Anticommuting sets for the cluster model in a field on an infinite chain of linked triangles

Each site has a spin ½ with Pauli matrices X, Y, Z, and a string is a product of these. H is the sum of h over all shifts of the site numbers by multiples of 3. Enclose the ground-state energy per cell, e₀, for
  (a) h = −2Z₃X₄Z₅Z₆ − 2Z₁X₂Z₃ − Z₁Z₂X₃Z₄ − 2Y₁ − 2Y₂ − 2Y₃
  (b) h = −Z₃X₄Z₅Z₆ − Z₁X₂Z₃ − 2Z₁Z₂X₃Z₄ − 2Y₁ − Y₂ − 3Y₃
  (c) h = −4Z₃X₄Z₅Z₆ − 3Z₁X₂Z₃ − 3Z₁Z₂X₃Z₄ − 3Y₁ − 3Y₂ − 3Y₃

Bounds are rounded outwards (lower ones down, upper ones up). Percentages come from the rounded numbers as printed.

(a) Giving each term its own lowest eigenvalue, e₀ ≥ −11. After averaging the state over shifts, a string and its shifts have the same mean. These terms anticommute:
  Z₃X₄Z₅Z₆ with Y₃, Y₄, Y₅, Y₆
  Z₁X₂Z₃ with Y₁, Y₂, Y₃
  Z₁Z₂X₃Z₄ with Y₁, Y₂, Y₃, Y₄
A sum Σ aP of mutually anticommuting strings squares to Σ a², so it is at least −√(Σ a²). Splitting the terms into such groups,
  −2Y₁ − 2Z₁X₂Z₃ ≥ −√(4 + 4) = −2√2
  −2Y₂ − Z₁Z₂X₃Z₄ ≥ −√(4 + 1) = −√5
  −2Y₃ − 2Z₃X₄Z₅Z₆ ≥ −√(4 + 4) = −2√2
and e₀ ≥ −4√2 − √5 ≥ −7.8930.

Putting a = ⟨P⟩ gives Σ⟨P⟩² ≤ 1 on any such set. These inequalities can be added with weights, even where the sets overlap. The weighted sets
  5 × {Z₁X₂Z₃, Y₁}
  1 × {Z₁X₂Z₃, Y₂}
  3 × {Z₁Z₂X₃Z₄, Y₂}
  5 × {Z₃X₄Z₅Z₆, Y₃}
  1 × {Z₃X₄Z₅Z₆, Y₅}
add up to 6⟨Z₃X₄Z₅Z₆⟩² + 6⟨Z₁X₂Z₃⟩² + 3⟨Z₁Z₂X₃Z₄⟩² + 5⟨Y₁⟩² + 5⟨Y₂⟩² + 5⟨Y₃⟩² ≤ 15. By Cauchy–Schwarz, with each squared coupling divided by its coefficient in that sum,
  ⟨h⟩² ≤ 15·(4/6 + 4/6 + 1/3 + 4/5 + 4/5 + 4/5) = 61,
so e₀ ≥ −√61 ≥ −7.8103.

For an upper bound, start from the state with Y₁ = Y₂ = Y₃ = 1, repeated every three sites. With c = cos θ and s = sin θ, U = exp(iθG/2) has U†PU = cP + i·sPG if P anticommutes with G. Apply U, with all its repeats, in turn for
  G = X₁X₂Z₃, c₁ = 24/25, s₁ = −7/25
  G = Z₃X₄X₅Z₆, c₂ = 40/41, s₂ = −9/41
Only products of the fixed strings have nonzero means in the starting state, so ⟨Z₃X₄Z₅Z₆⟩ = −c₁s₂ = 216/1025, ⟨Z₁X₂Z₃⟩ = −s₁c₂ = 56/205, ⟨Z₁Z₂X₃Z₄⟩ = 0, ⟨Y₁⟩ = ⟨Y₂⟩ = c₁c₂ = 192/205, ⟨Y₃⟩ = c₁c₂² = 1536/1681. This gives ⟨h⟩ = −2·(216/1025) − 2·(56/205) − 2·(192/205) − 2·(192/205) − 2·(1536/1681) ≤ −6.5416.

Hence −7.8103 ≤ e₀ ≤ −6.5416, a gap of 19% of the trial energy's depth below the spectrum's mean (at 0). A ring of 12 sites gives −6.775 (uncertified).

(b) Term by term, e₀ ≥ −10. Grouping the terms,
  −2Y₁ − Z₁X₂Z₃ ≥ −√(4 + 1) = −√5
  −3Y₃ − 2Z₁Z₂X₃Z₄ ≥ −√(9 + 4) = −√13
  −Y₅ − Z₃X₄Z₅Z₆ ≥ −√(1 + 1) = −√2
and e₀ ≥ −√2 − √5 − √13 ≥ −7.2559.

The weighted sets
  3 × {Z₁X₂Z₃, Y₃}
  4 × {Z₁Z₂X₃Z₄, Y₁}
  2 × {Z₁Z₂X₃Z₄, Y₂}
  3 × {Z₃X₄Z₅Z₆, Y₃}
add up to 3⟨Z₃X₄Z₅Z₆⟩² + 3⟨Z₁X₂Z₃⟩² + 6⟨Z₁Z₂X₃Z₄⟩² + 4⟨Y₁⟩² + 2⟨Y₂⟩² + 6⟨Y₃⟩² ≤ 12. By Cauchy–Schwarz,
  ⟨h⟩² ≤ 12·(1/3 + 1/3 + 4/6 + 4/4 + 1/2 + 9/6) = 52,
so e₀ ≥ −2√13 ≥ −7.2112.

For an upper bound, start from the state with Y₁ = Y₂ = Y₃ = 1, repeated every three sites. Apply U, with all its repeats, for
  G = Z₁Z₂Z₃Z₄, c₁ = 24/25, s₁ = 7/25
Then ⟨Z₃X₄Z₅Z₆⟩ = ⟨Z₁X₂Z₃⟩ = 0, ⟨Z₁Z₂X₃Z₄⟩ = s₁ = 7/25, ⟨Y₁⟩ = c₁² = 576/625, ⟨Y₂⟩ = ⟨Y₃⟩ = c₁ = 24/25. This gives ⟨h⟩ = −2·(7/25) − 2·(576/625) − 24/25 − 3·(24/25) = −6.2432.

Hence −7.2112 ≤ e₀ ≤ −6.2432, a gap of 16% of the trial energy's depth below the spectrum's mean (at 0). A ring of 12 sites gives −6.421.

(c) Term by term, e₀ ≥ −19. Grouping the terms,
  −3Y₁ − 3Z₁X₂Z₃ ≥ −√(9 + 9) = −3√2
  −3Y₂ − 3Z₁Z₂X₃Z₄ ≥ −√(9 + 9) = −3√2
  −3Y₃ − 4Z₃X₄Z₅Z₆ ≥ −√(9 + 16) = −5
and e₀ ≥ −5 − 6√2 ≥ −13.4853.

The weighted sets
  7 × {Z₁X₂Z₃, Y₁}
  1 × {Z₁Z₂X₃Z₄, Y₁}
  6 × {Z₁Z₂X₃Z₄, Y₂}
  8 × {Z₃X₄Z₅Z₆, Y₃}
  2 × {Z₃X₄Z₅Z₆, Y₅}
add up to 10⟨Z₃X₄Z₅Z₆⟩² + 7⟨Z₁X₂Z₃⟩² + 7⟨Z₁Z₂X₃Z₄⟩² + 8⟨Y₁⟩² + 8⟨Y₂⟩² + 8⟨Y₃⟩² ≤ 24. By Cauchy–Schwarz,
  ⟨h⟩² ≤ 24·(16/10 + 9/7 + 9/7 + 9/8 + 9/8 + 9/8) = 6339/35,
so e₀ ≥ −13.4579.

For an upper bound, start from the state with Y₁ = Y₂ = Y₃ = 1, repeated every three sites. Apply U, with all its repeats, in turn for
  G = Z₃Z₄Z₅Z₆, c₁ = 24/25, s₁ = 7/25
  G = Z₁Z₂Z₃, c₂ = 24/25, s₂ = 7/25
  G = Z₁X₂X₃Z₄, c₃ = 40/41, s₃ = −9/41
Then ⟨Z₃X₄Z₅Z₆⟩ = s₁c₂c₃ = 1344/5125, ⟨Z₁X₂Z₃⟩ = c₁s₂c₃ = 1344/5125, ⟨Z₁Z₂X₃Z₄⟩ = −c₁c₂s₃ = 5184/25625, ⟨Y₁⟩ = c₁c₂c₃² = 36864/42025, ⟨Y₂⟩ = c₁c₂c₃ = 4608/5125, ⟨Y₃⟩ = c₁²c₂c₃ = 110592/128125. This gives ⟨h⟩ = −4·(1344/5125) − 3·(1344/5125) − 3·(5184/25625) − 3·(36864/42025) − 3·(4608/5125) − 3·(110592/128125) ≤ −10.3610.

Hence −13.4579 ≤ e₀ ≤ −10.3610, a gap of 30% of the trial energy's depth below the spectrum's mean (at 0). A ring of 12 sites gives −11.419.